Relaxation rate of a birth–death process with inflow

A count n = 0, 1, 2, … rises by one at rate b(n) = 12 (inflow) and falls by one at rate d(n) = 0.05n(n − 1)(n − 2) + 0.5n(n + 1) (three-body loss + recombination with an excess partner). Bound the generator's gap Δ, with no cut-off on n.

Bounds are rounded outwards (lower ones down, upper ones up), and the constant B in Hardy's inequality is rounded up. Percentages come from the printed bounds.

For any observable f, the differences f(n+1) − f(n) decay under a tridiagonal matrix whose row n is −d(n), a(n) = b(n) + d(n+1), −b(n+1). Constants drop out, so its lowest level is Δ. A positive trial vector with successive ratios v(n) gives Chen's Barta-type bound Δ ≥ inf κ(n), κ = a(n) − d(n)/v(n−1) − b(n+1)v(n).
With v = 1, κ = 0.15n² + 0.85n + 1, and runs 1, 2, 3.3, 4.9, 6.8, 9, …. Its least value is at n = 0, so Δ ≥ 1.

From π(n+1)/π(n) = b(n)/d(n+1), the equilibrium π runs 0.0028, 0.034, 0.135, 0.257, 0.275, 0.183, 0.081, 0.025, 0.0058, …, with median 4. Hardy's inequality gives Δ ≥ 1/(4B), where B is the largest product of a tail's probability and the resistance Σ1/(πb) between it and the median. From the unrounded π, the largest on each side are 0.171 × 0.943 for n ≤ 2 and 0.297 × 0.303 for n ≥ 5. So Δ ≥ 1/(4 × 0.162) ≥ 1.54.

To force κ ≥ x, take p(n) = b(n+1)v(n) from the pivots p(n) = a(n) − x − b(n)d(n)/p(n−1):
n | b | d | a | p at x = 5.4, rounded down | at 5.6, up
0 | 12 | 0 | 13 | 7.6 | 7.4
1 | 12 | 1 | 15 | 8.02 | 7.78
2 | 12 | 3 | 18.3 | 8.41 | 8.08
3 | 12 | 6.3 | 23.2 | 8.81 | 8.25
4 | 12 | 11.2 | 30 | 9.34 | 8.11
5 | 12 | 18 | 39 | 10.4 | 6.77
6 | 12 | 27 | 50.5 | 13.9 | −2.95
7 | 12 | 38.5 | 64.8 | – | –
As p(6) ≥ b(7), continue with v = 1. Then κ(7 + j) − 5.4 ≥ 0.15j² + 2.95j + 8.9 ≥ 0, so Δ ≥ 5.4. The pivot −2.95 shows that a finite block has a level at or below 5.6, so Δ ≤ 5.6.

The same two tests, with x optimized:
pivots kept | tail v | Δ ≥ | Δ ≤ | width over the best upper bound | seconds
2 | 1 | 1.91 | 10.4 | 155% | 0.05
3 | 1 | 2.97 | 8.59 | 102% | 0.05
5 | 1 | 4.85 | 6.33 | 27% | 0.04
6 | 1 | 5.29 | 5.81 | 9.5% | 0.05
8 | 1 | 5.4783 | 5.505 | 0.49% | 0.04
9 | 1 | 5.48445 | 5.4883 | 0.070% | 0.05
11 | 1 | 5.48534 | 5.48539 | <0.001% | 0.05

So 5.48534 ≤ Δ ≤ 5.48539, a width of under 0.001% of the upper bound. Hardy reaches 28% of that bound, and v = 1 reaches 18%. The test function n has ⟨b⟩/Var n ≈ 12.0/1.97, about 1.11 times that bound (uncertified).